The 5dσ level of AlN¹⁹⁺ at R = 1 bohr

An electron in ℝ³ has H = −½Δ − 13/r_A − 7/r_B in atomic units, with A and B fixed 1 apart. In ξ = r_A+r_B and η = r_B−r_A, 5dσ has axial angular momentum m = 0, 2 nodes in ξ and 2 nodes in η. We enclose the 5dσ eigenvalue E.

Bounds are rounded outwards (lower ones down, upper ones up). Gaps and percentages come from the printed numbers, unless stated otherwise.

At R = 0 the level is the 5d state of charge 20, at −8. 3sσ, 4pσ and 5dσ never cross, so at large R they end at −169/18 (n = 3 on A), −169/32 (n = 4 on A) and −169/50 (n = 5 on A), 5dσ with parabolic numbers n₁ = 2, n₂ = 2.

With E = −2p², 2r_Ar_B(H−E) splits into
X = −∂(ξ²−1)∂ + p²(ξ²−1) − 20ξ on ξ > 1 and Y = −∂(1−η²)∂ + p²(1−η²) − 6η on |η| < 1.
Let α be X's third eigenvalue, and β Y's third. Both grow with p, and they cancel at the p of 5dσ. So any p and λ with α ≥ λ ≥ −β prove E ≥ −2p², and the reverse inequalities prove the reverse.

For a lower bound take p = 2.09 and λ = −8.75, and put ν = 20/2p = 1000/209 and x = 4.18(ξ−1). Expand in Laguerre functions, f = e^(−x/2) Σ cₖLₖ(x). X is the diagonal 8.36(k+1/2) − ν(ν−1) − 20, plus D†D with D = x d/dx + x/2 − 791/209. D†D is a sum of squares that link neighbouring k. Dropping the squares that reach k ≥ 4 can only lower X + 8.75. It leaves a diagonal tail ≥ 8.26 and this form, exact in the proof and rounded here:
−25.18c₀² − 16.82c₁² − 8.459c₂² − 0.09856c₃² + (3.785c₀ + c₁)² + (2.785c₁ + 2c₂)² + (1.785c₂ + 3c₃)².
Gaussian elimination, here and below on the exact form, gives the pivots −10.9 (c₀), −6.74 (c₁), 3.33 (c₂), 0.282 (c₃). Each negative one counts an eigenvalue under λ, and with 2 negative pivots, α ≥ −8.75.

On series Σ (2l+1)uₗPₗ(η) of Legendre polynomials, Y − 8.75 has the form Σ [(2l+1)(l²+l−14.75)uₗ² + 6(l+1)(uₗ−uₗ₊₁)² + 4.3681(l+1)(l+2)(uₗ−uₗ₊₂)²/(2l+3)]. Dropping the squares that reach l ≥ 6 leaves a tail ≥ 27.25 and this symmetric 6×6 band matrix:
l | diagonal | to l+1 | to l+2 | pivot
0 | −5.838 | −6 | −2.912 | −5.84
1 | −15.01 | −12 | −5.242 | −8.84
2 | −3.350 | −18 | −7.488 | 7.28
3 | 37.70 | −24 | −9.707 | 18.8
4 | 108.7 | −30 | – | 28.1
5 | 207.5 | – | – | 116
With 2 negative pivots, β ≥ 8.75 and E ≥ −2(2.09)² ≥ −8.74.

For an upper bound keep every square, but set the coefficients with k ≥ 4 or l ≥ 6 to zero, which can only raise α and β. At p = 2.07, λ = −8.9 and ν = 1000/207, X + 8.9 gives
−25.47c₀² − 17.19c₁² − 8.907c₂² − 0.6268c₃² + (3.831c₀ + c₁)² + (2.831c₁ + 2c₂)² + (1.831c₂ + 3c₃)² + (0.8309c₃)²,
with pivots −10.8 (c₀), −6.81 (c₁), 3.15 (c₂), −0.512 (c₃), so α < −8.9. Y − 8.9 gives Σ [(2l+1)(l²+l−14.9)uₗ² + 6(l+1)(uₗ−uₗ₊₁)² + 4.2849(l+1)(l+2)(uₗ−uₗ₊₂)²/(2l+3)]:
l | diagonal | to l+1 | to l+2 | pivot
0 | −6.043 | −6 | −2.857 | −6.04
1 | −15.56 | −12 | −5.142 | −9.60
2 | −4.298 | −18 | −7.346 | 5.80
3 | 36.36 | −24 | −9.522 | 9.56
4 | 118.9 | −30 | – | −62.7
5 | 255.5 | – | – | 325
With 3 negative pivots, β < 8.9 and E < −8.56.

Keeping N Laguerre and L Legendre terms, and tuning p, gives these bounds on E. The spreads are the distances between the two bounds on α, and on β, at the true p.
N | L | α spread | β spread | lower | upper | gap/(−E) | time
0 | 0 | – | – | −16.5 | none | – | 5 ms
4 | 4 | 0.1 | 1 | −9.01 | −8.54 | 5.4% | 7 ms
4 | 6 | 0.1 | 0.03 | −8.698 | −8.642 | 0.65% | 6 ms
5 | 8 | 0.0001 | 8×10⁻⁵ | −8.671209 | −8.671134 | 0.00086% | 6 ms
6 | 10 | 2×10⁻⁶ | 4×10⁻⁸ | −8.67116246 | −8.67116150 | 1.1×10⁻⁵% | 9 ms
8 | 10 | 7×10⁻⁹ | 4×10⁻⁸ | −8.671162051 | −8.671162031 | 2.3×10⁻⁷% | 8 ms
The first row, with no squares, solves 10p + 10/p − 100/p² = 20. With long cuts but one whole group of squares omitted, the bound is −11.5 without D†D (33% too low), −11.4 without 6(1−η) (31% too low) and −9.51 without p²(1−η²) (9.7% too low).

Uncertified, the eigenfunctions of X and Y for 5dσ have ⟨ξ⟩ = 2.119, ⟨ξ²⟩ = 5.769, ⟨η⟩ = −0.314 and ⟨η²⟩ = 0.574. So ⟨1/r_A⟩ = 2(2.119 − 0.314)/(5.769 − 0.574) = 0.695, ⟨1/r_B⟩ = 2(2.119 + 0.314)/(5.769 − 0.574) = 0.937. Their unrounded values give ⟨−½Δ⟩ = 6.92 and, by the virial theorem, dE/dR = 1.8.

Stretching AlN¹⁹⁺ in 5dσ, cuts that reach a gap of 0.01% before rounding give:
R | p | N | L | E
0.5 | 1.1 | 6 | 6 | [−9.2145, −9.2138]
1 | 2.1 | 5 | 7 | [−8.6719, −8.6711]
1.5 | 3.0 | 5 | 8 | [−7.7792, −7.7788]
2.5 | 4.5 | 5 | 9 | [−6.3548, −6.3541]
4 | 6.5 | 6 | 10 | [−5.2282, −5.2279]
8 | 12 | 5 | 17 | [−4.2386, −4.2383]
At R = 0.5 the level is below both its limits, so neither −8 nor −169/50 bounds it from below.